Closing an energy window from both sides: the valence electrons of CaGa⁻ at 6.45 Å

CaGa⁻, with its nuclei 6.45 Å apart along z. We keep 6 electrons in 8 localized ROHF/def2-TZVP orbitals of the triplet, and freeze the other 46. Filled in the mean field: 1 = s(Ga), 2 = s(Ca). Half filled: 3 = px(Ga), 4 = py(Ga). Empty: 5 = px(Ca), 6 = py(Ca), 7 = pz(Ga), 8 = pz(Ca).

H = Σ h_pq E_pq + ½ Σ (pq|rs)(E_pq E_rs − δ_qr E_ps), where E_pq = a_p†a_q + b_p†b_q, and a and b annihilate up and down electrons. Our bounds are for this finite model, defined by these rounded integrals, with h_pq = h_qp, (pq|rs) = (qp|rs) = (rs|pq) and all others zero. Repulsion integrals under 2 were replaced by their mean field. All energies are in millihartree.
h11 = −1261, h22 = −645, h33 = −878, h44 = −878, h55 = −555, h66 = −555, h77 = −950, h88 = −581, h12 = −3, h17 = 19, h18 = 18, h27 = 7, h28 = −57, h35 = 49, h46 = 49, h78 = 8
(11|11) = 350, (11|22) = 79, (11|33) = 278, (11|44) = 278, (11|55) = 84, (11|66) = 84, (11|77) = 318, (11|88) = 91, (22|22) = 213, (22|33) = 79, (22|44) = 79, (22|55) = 197, (22|66) = 197, (22|77) = 81, (22|88) = 197, (33|33) = 258, (33|44) = 229, (33|55) = 84, (33|66) = 83, (33|77) = 252, (33|88) = 90, (44|44) = 258, (44|55) = 83, (44|66) = 84, (44|77) = 252, (44|88) = 90, (55|55) = 200, (55|66) = 176, (55|77) = 85, (55|88) = 179, (66|66) = 200, (66|77) = 85, (66|88) = 179, (77|77) = 318, (77|88) = 94, (88|88) = 206
(13|13) = 54, (14|14) = 54, (17|17) = 69, (25|25) = 44, (26|26) = 44, (28|28) = 42, (34|34) = 14, (35|35) = 6, (37|37) = 15, (46|46) = 6, (47|47) = 15, (56|56) = 12, (58|58) = 12, (68|68) = 12
(11|18) = −9, (11|27) = −3, (11|28) = 16, (11|35) = −30, (11|46) = −30, (11|78) = 2, (22|17) = −10, (22|18) = 2, (22|27) = 3, (22|28) = −4, (22|35) = 13, (22|46) = 13, (22|78) = 2, (33|18) = −6, (33|27) = −2, (33|28) = 15, (33|35) = −26, (33|46) = −22, (44|18) = −6, (44|27) = −2, (44|28) = 15, (44|35) = −22, (44|46) = −26, (55|17) = −9, (55|18) = 2, (55|27) = 2, (55|28) = 3, (55|35) = 13, (55|46) = 11, (66|17) = −9, (66|18) = 2, (66|27) = 2, (66|28) = 3, (66|35) = 11, (66|46) = 13, (77|18) = −7, (77|27) = −3, (77|28) = 17, (77|35) = −25, (77|46) = −25, (88|17) = −13, (88|18) = 2, (88|27) = 2, (88|28) = 9, (88|35) = 10, (88|46) = 10
(13|15) = −9, (13|25) = 2, (13|58) = 2, (14|16) = −9, (14|26) = 2, (14|68) = 2, (17|28) = −4, (17|35) = −2, (17|46) = −2, (23|25) = 5, (24|26) = 5, (25|38) = 2, (25|58) = 3, (26|48) = 2, (26|68) = 3, (34|36) = −2, (34|45) = −2, (35|46) = 5, (37|57) = −2, (38|58) = 2, (47|67) = −2, (48|68) = 2

We want a narrow window on the energy E of the lowest triplet. Is the lower bound or the trial state more at fault? The variational 2-RDM (two-electron reduced density matrix) lower bound, or bootstrap, is a semidefinite program. Its unknowns are the one- and two-body moments (expectation values), and it minimizes ⟨H⟩ under conditions that the true state meets. The moments that it finds, the minimizer, need not be those of any state. They can be taken real, and averaged over spin rotations and the changes of orbitals' signs that leave H unchanged. For an open shell, averaging over rotations makes the program smaller but the bound weaker. We start with the sum rules ⟨N⟩ = 6, ⟨E_pq N⟩ = 6⟨E_pq⟩ and ⟨S²⟩ = 2, and with ⟨O†O⟩ ≥ 0 for every O that removes two electrons (the P condition), adds two (Q) or moves one (G). At each step we try further conditions, going on to larger ones, up to a limit, if none gains much. We shortlist them by their results, and from that list keep the cheapest that gains at least nine tenths as much as the best. We then try some larger trial states, and take the smallest that would gain more than that condition did. As if full CI were out of reach, we allow at most 1285 coefficients.

For orbital 1, say, α1 = a1†a1, β1 = b1†b1, α1′ = 1 − α1, n1 = E11, m1 = 2 − n1, q1 = n1 − 1, S1 is its spin, and z1, s1 and d1 project on zero, single and double occupation. A configuration lists the number of electrons in each orbital. The upper bound comes from a cheap configuration-interaction (CI) trial state, here CI in the configurations 22110000, 20112000, 20110200, 02110020, 20110002, 11110011, 02211000 and 02120100, at −3184.108. Its main configurations, with their weights rounded down, are 22110000 91.0%, 20112000 2.7%, 20110200 2.7%, 20110002 2.1%, 02110020 1.1%. We start from the minimizer's likeliest configuration, and add others, now and later, in order of their gains in perturbation theory. Numbers are computed in floating point unless they are called proved. Proved bounds are rounded outwards. Unproved energies and gains can be off by 1 in their last digit, as we round them so that they add up. Working uses the printed numbers, an expectation value given without working uses the unrounded moments, and a 0 may be a small number rounded.

Step 1. P, Q and G give −3207.464, which leaves a gap of 23.356. We show a few of the moments, rounded, in units of 10⁻⁴. We mostly pick ones that differ a lot from the trial state's, or that a test below depends on.
moment | meaning | trial state | minimizer
s3 | px(Ga) singly occupied | 9999 | 8174
s4 | py(Ga) singly occupied | 9999 | 8174
z1 | s(Ga) empty | 122 | 320
m2n5 | holes in s(Ca) times electrons in px(Ca) | 1112 | 2542
m2n6 | holes in s(Ca) times electrons in py(Ca) | 1112 | 2542
S1·S4 | spin correlation of s(Ga) and py(Ga) | 0 | 152
E71² | a pair from s(Ga) to pz(Ga) | −2082 | −2867
Against the trial state, the minimizer changes the terms of H that move no electrons by +12.44. Among the others, it saves most on moving a pair from s(Ga) to pz(Ga) (−5.42), then an electron from px(Ga) to px(Ca) (−4.81), then an electron from py(Ga) to py(Ca) (−4.81).

Erdahl's T1 condition is ⟨O†O + OO†⟩ ≥ 0 for any sum O of products of three annihilators. The three-body terms cancel. T2 is like T1, but for products of a creator followed by two annihilators. The negative eigenvalues of the whole T1 matrix, over spin orbitals, add up to −4681 in those units, with most weight on products of the orbitals 127 (23%), 137 (13%), 147 (13%) and 227 (7%). Those of T2 add up to −28565, led by 2†27 (2%), 3†26 (2%), 4†25 (2%) and 2†25 (2%).

To find the numbered tests, we scan thousands of simple inequalities at the minimizer, and pick a few that it breaks, favouring short ones with a large estimated gain.

(1) X = n5 + n6 + n8 − m2, the electrons in s(Ca), px(Ca), py(Ca) and pz(Ca) less 2, takes integer values, so X² ≥ X.
⟨X⟩ = ⟨n5 + n6 + n8 − m2⟩ = 2146 + 2146 + 1486 − 2484 = 3294
⟨X²⟩ = ⟨m2 + n5 + n6 + n8 + 2 z2 + 2 d5 + 2 d6 + 2 d8 − 2 m2n5 − 2 m2n6 − 2 m2n8 + 2 n5n6 + 2 n5n8 + 2 n6n8⟩ = 2484 + 2146 + 2146 + 1486 + 2(1205) + 2(457) + 2(457) + 2(376) − 2(2542) − 2(2542) − 2(1715) + 2(781) + 2(151) + 2(151) = 1820
⟨½X(X − 1)⟩ = ½(1820) − ½(3294) = −737, which is impossible. The trial state gives 0.

(2) The spin of py(Ga) can couple to s(Ga) only while that holds one electron, and S1·S4 is −¾ in a singlet and ¼ in a triplet. So S1·S4 ≤ ¼ s1.
⟨¼ s1 − S1·S4⟩ = ¼(22) − 152 = −146.5, which is impossible. The trial state gives 0.2.

Braces limit O to some orbitals. Three sets in braces give the orbitals for each of O's three factors. Doublet or quartet limits O to that spin. We can ask that a few orbitals have a positive reduced density matrix, with only the electron numbers and spins that the other orbitals can complete. Its higher moments are new unknowns, shared with any other condition on those orbitals.
A condition's cost is its number of Lagrange multipliers: one for an equation or inequality, and r(r + 1)/2 for each spin block with r rows, which makes 6304 for P, Q and G. Its least eigenvalue is that of its matrix at the current minimizer, in the moments' units, with a row for each distinct product of operators. Its gain is the rise in the bound when we add it and solve again. A density matrix has a row for each allowed state. Higher moments are chosen to make the least eigenvalue as large as possible, even where kept conditions share them.
To search for good orbitals for a type of condition, we estimate the gains of many choices, solve with up to three of the most promising, and list the best. Other candidates may just take the orbitals of a numbered test. In all we solve with 10 conditions, and list 7.
condition | cost | least eigenvalue | gain
(2) alone | 1 | – | 1.014
doublet T2 on {1}†{1}{3,4} | 10 | −192 | 1.899
density matrix of {1,4} | 15 | −73 | 1.053
density matrix of {1,3,4} | 104 | −18 | 2.548
T1 on {1}{3,4,7}{3,4,5,7} | 141 | −160 | 1.441
T1 on {1,3,4,7} | 220 | −155 | 1.200
density matrix of {2,5,6,8} | 879 | −5.9 | 8.010
We keep the density matrix of {2,5,6,8}, and the gap falls to 15.346.

We can also lower the upper bound. The trial state has 16 coefficients, one for each spin-adapted configuration, and we try some with more.
trial state | coefficients | fall in energy
the same CI with 00112020 and 00110220 added | 18 | 0.676
the same CI with 00112020, 00110220, 00110022, 20211000 and 20120100 added | 21 | 1.464
CI with at most two singly occupied orbitals | 420 | 1.587
CISDT (up to three electrons moved from 22110000) | 894 | 0.892
The condition gained more, so the trial state stays.

Step 2. The unit is now 10⁻³.
moment | meaning | trial state | minimizer
s3 | px(Ga) singly occupied | 1000 | 877
s4 | py(Ga) singly occupied | 1000 | 877
z1 | s(Ga) empty | 12 | 32
S1·S3 | spin correlation of s(Ga) and px(Ga) | 0 | 15
E53 | an electron from px(Ga) to px(Ca) | 0 | 93

The negative eigenvalues of T1 add up to −556, led by 137 (9%), 147 (9%), 235 (8%) and 246 (8%). Those of T2 add up to −2770, led by 2†23 (4%), 2†24 (4%), 2†17 (4%) and 5†44 (2%).

(3) An odd number of electrons in px(Ga) leaves a net spin. With Y = q3 and T = 2 S1 − S3, Y + 2Tz is odd, so its square is at least 1, and averaging over rotations gives 3Y² + 4T² ≥ 3.
⟨Y²⟩ = ⟨1 − s3⟩ = 1000 − 877 = 123
⟨T²⟩ = ⟨3 s1 + ¾ s3 − 4 S1·S3⟩ = 3(2) + ¾(877) − 4(15) ≈ 604
⟨3Y² + 4T² − 3⟩ = 3(123) + 4(604) − 3000 = −215, which is impossible. The trial state gives 1.4.

(4) While s(Ga) holds one electron, the other orbitals have spin ½ or 3/2, to make 1 in all. Then S1·S = ½(S² + S1² − (S − S1)²) is 1 or −½. So S1·S ≤ s1.
⟨S1·S⟩ = ⟨¾ s1 + S1·S2 + S1·S3 + S1·S4 + S1·S5 + S1·S6 + S1·S7 + S1·S8⟩ = ¾(2) + 1 + 15 + 15 + (−1) + (−1) + 3 + (−1) = 32.5
⟨s1 − S1·S⟩ = 2 − 32.5 = −30.5, which is impossible. The trial state gives 0.1.

T2′ extends T2 by letting each of its two squares add its own single annihilators, on any of the same orbitals, to O.
We solve with 28 conditions, and list 9. From a long list like this one we also drop some at random, but never the best of all.
condition | cost | least eigenvalue | gain
(4) alone | 1 | – | 0.977
(4) for every choice of orbitals | 8 | – | 1.468
density matrix of {1,3} | 15 | −7.4 | 1.116
(3) for every choice of orbitals | 56 | – | 2.018
density matrix of {1,3,4} | 104 | −1.9 | 2.101
doublet T2 on {1,3,4,5,6}†{3,4}{1,3,4} | 820 | −34 | 2.764
density matrices of {1,2,3,4} and {1,2,3,7} | 1758 | −1.2 | 3.232
T2′ on {1,2,3,4,5,6}†{3,4}{1,2,3,4} | 4035 | −48 | 3.018
doublet T1 on {1,5}{1,2,3,4,5,7}{2,3,4,5,6,7,8} | 4095 | −21 | 3.092
We keep the density matrices of {1,2,3,4} and {1,2,3,7}, and the gap falls to 12.114.

trial state | coefficients | fall in energy
the same CI with 00112020 and 00110220 added | 18 | 0.676
the same CI with 00112020, 00110220, 00110022, 20211000 and 20120100 added | 21 | 1.464
CI with at most two singly occupied orbitals | 420 | 1.587
CI with at most four singly occupied orbitals | 1260 | 1.837
The condition gained more, so the trial state stays.

Step 3. The unit is now 10⁻⁴.
moment | meaning | trial state | minimizer
q4 | excess electrons in py(Ga) | 1 | −1268
s4 | py(Ga) singly occupied | 9999 | 8602
q4n7 | excess electrons in py(Ga) times electrons in pz(Ga) | 0 | −293
S4·S7 | spin correlation of py(Ga) and pz(Ga) | 0 | 115
E64 | an electron from py(Ga) to py(Ca) | 0 | 900
Against the trial state, the minimizer changes the terms of H that move no electrons by +23.64. Among the others, it saves most on moving an electron from py(Ga) to py(Ca) (−9.58), then an electron from px(Ga) to px(Ca) (−9.46).

The negative eigenvalues of T1 add up to −2751, led by 147 (13%), 137 (11%), 127 (10%) and 256 (9%). Those of T2 add up to −19826, led by 2†23 (2%), 5†44 (2%), 2†24 (2%) and 2†25 (2%).

(5) This tests the spins and occupations of s(Ga), py(Ga) and pz(Ga) with the T1 operators u = a1a4b7 and v = a1b4a7, writing (u,v) for ⟨u†v + vu†⟩.
(u,u) = ⟨α1α4β7 + α1′α4′β7′⟩ = ⟨¼ m1 + ¼ n7 − ¼ m1q4 − ¼ m1n7 + ¼ q4n7 + ⅓ S1·S4 − ⅓ S1·S7 − ⅓ S4·S7⟩ = ¼(438) + ¼(753) − ¼(−32) − ¼(770) + ¼(−293) + ⅓(3) − ⅓(0) − ⅓(115) ≈ 2.7
(v,v) = ⟨α1β4α7 + α1′β4′α7′⟩ = ⟨¼ m1 + ¼ n7 − ¼ m1q4 − ¼ m1n7 + ¼ q4n7 − ⅓ S1·S4 + ⅓ S1·S7 − ⅓ S4·S7⟩ = ¼(438) + ¼(753) − ¼(−32) − ¼(770) + ¼(−293) − ⅓(3) + ⅓(0) − ⅓(115) ≈ 0.7
(u,v) = ⟨−a4†b7†b4a7⟩ = ⟨⅔ S4·S7⟩ = ⅔(115) ≈ 77
For O = u − v, (O,O) = 2.7 + 0.7 − 2(77) ≈ −151, which is impossible. The trial state gives 2.3.

(6) This tests the amplitude for moving an electron from px(Ga) to px(Ca) with the T2 operators u = E54a4 and v = E34a4.
(u,u) = ⟨½ + ½ q4 − ½ s4 − ½ q4n5⟩ = 5000 + ½(−1268) − ½(8602) − ½(−35) = 82.5
(v,v) = ⟨½ − ½ s4 − ½ q3q4⟩ = 5000 − ½(8602) − ½(−56) = 727
(u,v) = ⟨−½ E53q4⟩ = −½(1050) = −525
For O = 2u + v, (O,O) = 4(82.5) + 727 + 4(−525) = −1043, which is impossible. The trial state gives 6.6.

We solve with 11 conditions, and list 8.
condition | cost | least eigenvalue | gain
(5) with any coefficients | 3 | −75 | 0.196
T1 on {1}{4}{7} | 4 | −75 | 0.196
T2 on {3,4,5} | 423 | −220 | 0.153
density matrix of {3,4,5,6} | 879 | −6.5 | 2.664
doublet T1 on {1,2}{1,3,5,6,7}{1,4,5,6,7,8} | 3321 | −125 | 0.854
doublet T1 on {1,5}{1,2,3,4,5,7}{2,3,4,5,6,7,8} | 4095 | −99 | 0.813
T1 on {1,2,3,4,5,6,7} | 6958 | −133 | 0.728
T1 on {1,2,8}{1,2,3,4,5,6,7}{2,3,4,5,6,7,8} | 9337 | −134 | 1.102
We keep the density matrix of {3,4,5,6}, and the gap falls to 9.450.

trial state | coefficients | fall in energy
the same CI with 00112020 and 00110220 added | 18 | 0.676
multireference CISD (up to two electrons moved from 22110000 or 20112000) | 485 | 1.207
CISDT (up to three electrons moved from 22110000) | 894 | 0.892
CI with at most four singly occupied orbitals | 1260 | 1.837
The condition gained more, so the trial state stays.

Step 4.
moment | meaning | trial state | minimizer
q4 | excess electrons in py(Ga) | 1 | −1791
s4 | py(Ga) singly occupied | 9999 | 8101
q4n7 | excess electrons in py(Ga) times electrons in pz(Ga) | 0 | −855
S4·S7 | spin correlation of py(Ga) and pz(Ga) | 0 | 180
E53 | an electron from px(Ga) to px(Ca) | 0 | 767

The negative eigenvalues of T1 add up to −2619, led by 147 (13%), 137 (11%), 128 (9%) and 256 (7%). Those of T2 add up to −15449, led by 5†28 (3%), 2†24 (3%), 2†23 (3%) and 2†27 (3%).

(7) This tests the spins and occupations of s(Ga), py(Ga) and pz(Ga) with the T1 operators u = a1a4b7, v = a1b4a7 and w = a1b6a7.
(u,u) = ⟨α1α4β7 + α1′α4′β7′⟩ = ⟨¼ m1 + ¼ n7 − ¼ m1q4 − ¼ m1n7 + ¼ q4n7 + ⅓ S1·S4 − ⅓ S1·S7 − ⅓ S4·S7⟩ = 46
(v,v) = ⟨α1β4α7 + α1′β4′α7′⟩ = ⟨¼ m1 + ¼ n7 − ¼ m1q4 − ¼ m1n7 + ¼ q4n7 − ⅓ S1·S4 + ⅓ S1·S7 − ⅓ S4·S7⟩ = 43
(w,w) = ⟨α1β6α7 + α1′β6′α7′⟩ = ⟨½ m1 − ¼ m1n6 − ¼ m1n7 + ¼ n6n7 − ⅓ S1·S6 + ⅓ S1·S7 − ⅓ S6·S7⟩ = 164
(u,v) = ⟨−a4†b7†b4a7⟩ = ⟨⅔ S4·S7⟩ = 120
(u,w) = ⟨−a7†b6†b7a4⟩ = ⟨−⅙ E64n7 − ⅓ E74E67⟩ = 51
(v,w) = ⟨−b6†b4α1′ + b6†b4α7⟩ = ⟨−⅓ E64m1 + ⅓ E64n7 + ⅙ E61E14 + ⅙ E74E67⟩ = 91
For O = 3u − 3v + w, (O,O) = 9(46) + 9(43) + 164 − 18(120) + 6(51) − 6(91) = −1435, which is impossible. The trial state gives 23.3.

condition | cost | least eigenvalue | gain
(7) alone | 1 | – | 0.156
T1 on {1,4,6,7} | 220 | −84 | 0.183
density matrices of {1,6,8}, {1,7,8}, {2,3,5} and {2,4,6} | 416 | −19 | 1.716
T1 on {1,2,8}{1,2,3,4,5,6,7}{2,3,4,5,6,7,8} | 9337 | −106 | 0.881
doublet T2 on {2,3,5,7}†{2,4,6,7}{2,3,4,5,8} | 10440 | −262 | 0.366
doublet T1 | 14196 | −150 | 1.161
all of T1 | 15792 | −150 | 1.161
T2 on {1,2,3,4,5,6,7,8}†{2,4,5,6}{2,3,4,5,6,8} | 39224 | −284 | 1.121
doublet T2 on {2,3,4,5,6,8}†{2,5,6,8}{1,2,3,4,5,6,7,8} | 41616 | −331 | 1.211
We keep the density matrices of {1,6,8}, {1,7,8}, {2,3,5} and {2,4,6}, and the gap falls to 7.734.

trial state | coefficients | fall in energy
the same CI with 00112020, 00110220, 00110022, 20211000 and 20120100 added | 21 | 1.464
the same CI with 00112020, 00110220, 00110022, 20211000, 20120100, 22001100, 21110001, 21011001 and 21100101 added | 31 | 1.640
CI with at most two singly occupied orbitals | 420 | 1.587
multireference CISD (up to two electrons moved from 22110000 or 20112000) | 485 | 1.207
The condition gained more, so the trial state stays.

Step 5.
moment | meaning | trial state | minimizer
q4 | excess electrons in py(Ga) | 1 | −1611
s4 | py(Ga) singly occupied | 9999 | 8285
z1 | s(Ga) empty | 122 | 208
E53 | an electron from px(Ga) to px(Ca) | 0 | 587
E81E27 | electrons from s(Ga) to pz(Ca) and from pz(Ga) to s(Ca) | 0 | 210
Against the trial state, the minimizer changes the terms of H that move no electrons by +20.38. Among the others, it saves most on moving an electron from px(Ga) to px(Ca) (−6.07), then an electron from py(Ga) to py(Ca) (−5.95), then a pair from s(Ga) to py(Ga) (−2.49).

The negative eigenvalues of T1 add up to −1184, led by 147 (21%), 137 (11%), 178 (8%) and 228 (7%). Those of T2 add up to −7931, led by 1†18 (3%), 8†48 (3%), 1†12 (3%) and 5†28 (3%).

(8) This tests the amplitude for moving two electrons from s(Ga) and pz(Ga) to s(Ca) and pz(Ca) with the T2′ operators u = a1E18, v = m1a8 and w = E27a1.
(u,u) = ⟨m1 − z1 − 2 S1·S8⟩ = 426 − 208 − 2(−4) = 226
(v,v) = ⟨m1 + 2 z1⟩ = 426 + 2(208) = 842
(w,w) = ⟨m1 − ½ m1m2 − ½ m1n7 + ½ m2n7 − 2 S2·S7⟩ = 426 − ½(352) − ½(684) + ½(714) − 2(−83) = 431
(u,v) = ⟨½ m1 + z1⟩ = ½(426) + 208 = 421
(u,w) = ⟨E81E27⟩ = 210
(v,w) = ⟨½ E81E27⟩ = ½(210) = 105
For O = 4u − 2v − w, (O,O) = 16(226) + 4(842) + 431 − 16(421) − 8(210) + 4(105) = −581, which is impossible. The trial state gives 21.7.

condition | cost | least eigenvalue | gain
(8) alone | 1 | – | 0.043
T2′ on {1,2}†{1}{7,8} | 146 | −34 | 0.143
quartet T2 on {1,2,3,4,6,7,8} | 10878 | −51 | 0.352
doublet T1 | 14196 | −102 | 0.743
all of T1 | 15792 | −102 | 0.743
doublet T2 on {2,3,4,5,6,8}†{2,5,6,8}{1,2,3,4,5,6,7,8} | 41616 | −102 | 0.186
doublet T2 on {1,2,4,5,6,7,8}†{1,2,4,5,6,8}{2,4,5,6,7,8} | 54285 | −149 | 0.881
The last addition has cut the gain of doublet T2 on {2,3,4,5,6,8}†{2,5,6,8}{1,2,3,4,5,6,7,8} from 1.211 to 0.186. We keep doublet T2 on {1,2,4,5,6,7,8}†{1,2,4,5,6,8}{2,4,5,6,7,8}, and the gap falls to 6.853.

trial state | coefficients | fall in energy
the same CI with 00112020 and 00110220 added | 18 | 0.676
the same CI with 00112020, 00110220, 00110022, 20211000 and 20120100 added | 21 | 1.464
CI with a fixed number of electrons in each group of orbitals (2 in {1,7}, 2 in {2,6}, 1 in {3,5}, 1 in {4,8}) | 100 | −12.538
CISD (up to two electrons moved from 22110000) | 298 | 0.828
We move to the same CI with 00112020, 00110220, 00110022, 20211000 and 20120100 added, at −3185.572, and the gap falls to 5.389.

Step 6.
moment | meaning | trial state | minimizer
q4 | excess electrons in py(Ga) | 7 | −1355
s4 | py(Ga) singly occupied | 9993 | 8557
z1 | s(Ga) empty | 141 | 197
E53 | an electron from px(Ga) to px(Ca) | 43 | 662
E51E13 | electrons from s(Ga) to px(Ca) and from px(Ga) to s(Ga) | 0 | 87

The negative eigenvalues of T1 add up to −716, led by 147 (20%), 137 (19%), 133 (14%) and 157 (12%). Those of T2 add up to −2901, led by 1†15 (9%), 1†13 (9%), 8†38 (4%) and 1†18 (3%).

(9) This tests the amplitude for moving an electron from px(Ga) to px(Ca) with the T2′ operators u = a1E13, v = a1E15 and w = m1a3.
(u,u) = ⟨m1 − z1 − 2 S1·S3⟩ = 411 − 197 − 2(3) = 208
(v,v) = ⟨m1 − z1 − 2 S1·S5⟩ = 411 − 197 − 2(−4) = 222
(w,w) = ⟨m1 + 2 z1⟩ = 411 + 2(197) = 805
(u,v) = ⟨−½ E53m1 + E51E13⟩ = −½(−132) + 87 = 153
(u,w) = ⟨½ m1 + z1⟩ = ½(411) + 197 = 402.5
(v,w) = 0
For O = 2u − v − w, (O,O) = 4(208) + 222 + 805 − 4(153) − 4(402.5) + 2(0) = −363, which is impossible. The trial state gives 146. Mixing in 363/509 ≈ 71% of the trial state would repair it, so alone it can close at most that much of the gap.

We solve with 7 conditions, and list 6.
condition | cost | least eigenvalue | gain
(9) alone | 1 | – | 0.060
T2′ on {1}†{1}{3,5} | 58 | −96 | 0.121
density matrix of {1,3,5,8} | 879 | −2.8 | 0.398
quartet T2 on {1,2,3,4,5,7,8} | 10878 | −61 | 0.271
doublet T1 | 14196 | −106 | 0.563
all of T1 | 15792 | −106 | 0.564
We keep doublet T1, and the gap falls to 4.826.

trial state | coefficients | fall in energy
the same CI with 22001100 and 21110001 added | 25 | 0.129
the same CI with 22001100, 21110001, 21011001 and 21100101 added | 31 | 0.176
the same CI with 22001100, 21110001, 21011001, 21100101, 20110011, 12011010, 12100110, 11211000 and 11120100 added | 46 | 0.240
CI with at most two singly occupied orbitals | 420 | 0.123
The condition gained more, so the trial state stays.

We stop here, as the conditions' gains have become small next to their total so far.

These six additions cost 72413. Leaving out each addition in turn would lose 9.207, 0.518, 1.881, 1.079, 0.701 and 0.563. For comparison, with the last trial state, P, Q and G would leave 18.908 with all of T1 at a cost of 15792, or 11.923 with all of T2′ at a cost of 164856.

For the member of the multiplet with Sz = S, which S₊ annihilates, instead of the average over rotations, P, Q and G alone would cost 18200 and leave an energy gap of 13.207.

For the conditions that we kept, the Lagrange multipliers write H as a constant plus terms with nonnegative expectation values (a sum-of-squares certificate, too long to print). Rounding them and the trial state, checking in exact arithmetic and rounding the result outwards proves −3190.398 ≤ E ≤ −3185.571.
Evaluating the certificate in the trial state shows where the remaining gap is, rounded so as to add up: 0.156 in P, 0.075 in Q, 3.157 in G, 0.402 in the density matrix of {2,5,6,8}, 0.007 in the density matrices of {1,2,3,4} and {1,2,3,7}, 0.282 in the density matrix of {3,4,5,6}, 0.099 in the density matrices of {1,6,8}, {1,7,8}, {2,3,5} and {2,4,6}, 0.444 in doublet T2 on {1,2,4,5,6,7,8}†{1,2,4,5,6,8}{2,4,5,6,7,8} and 0.204 in doublet T1. Full CI, which is affordable here, gives −3186.012, so 0.440 of the gap is the trial state's own error.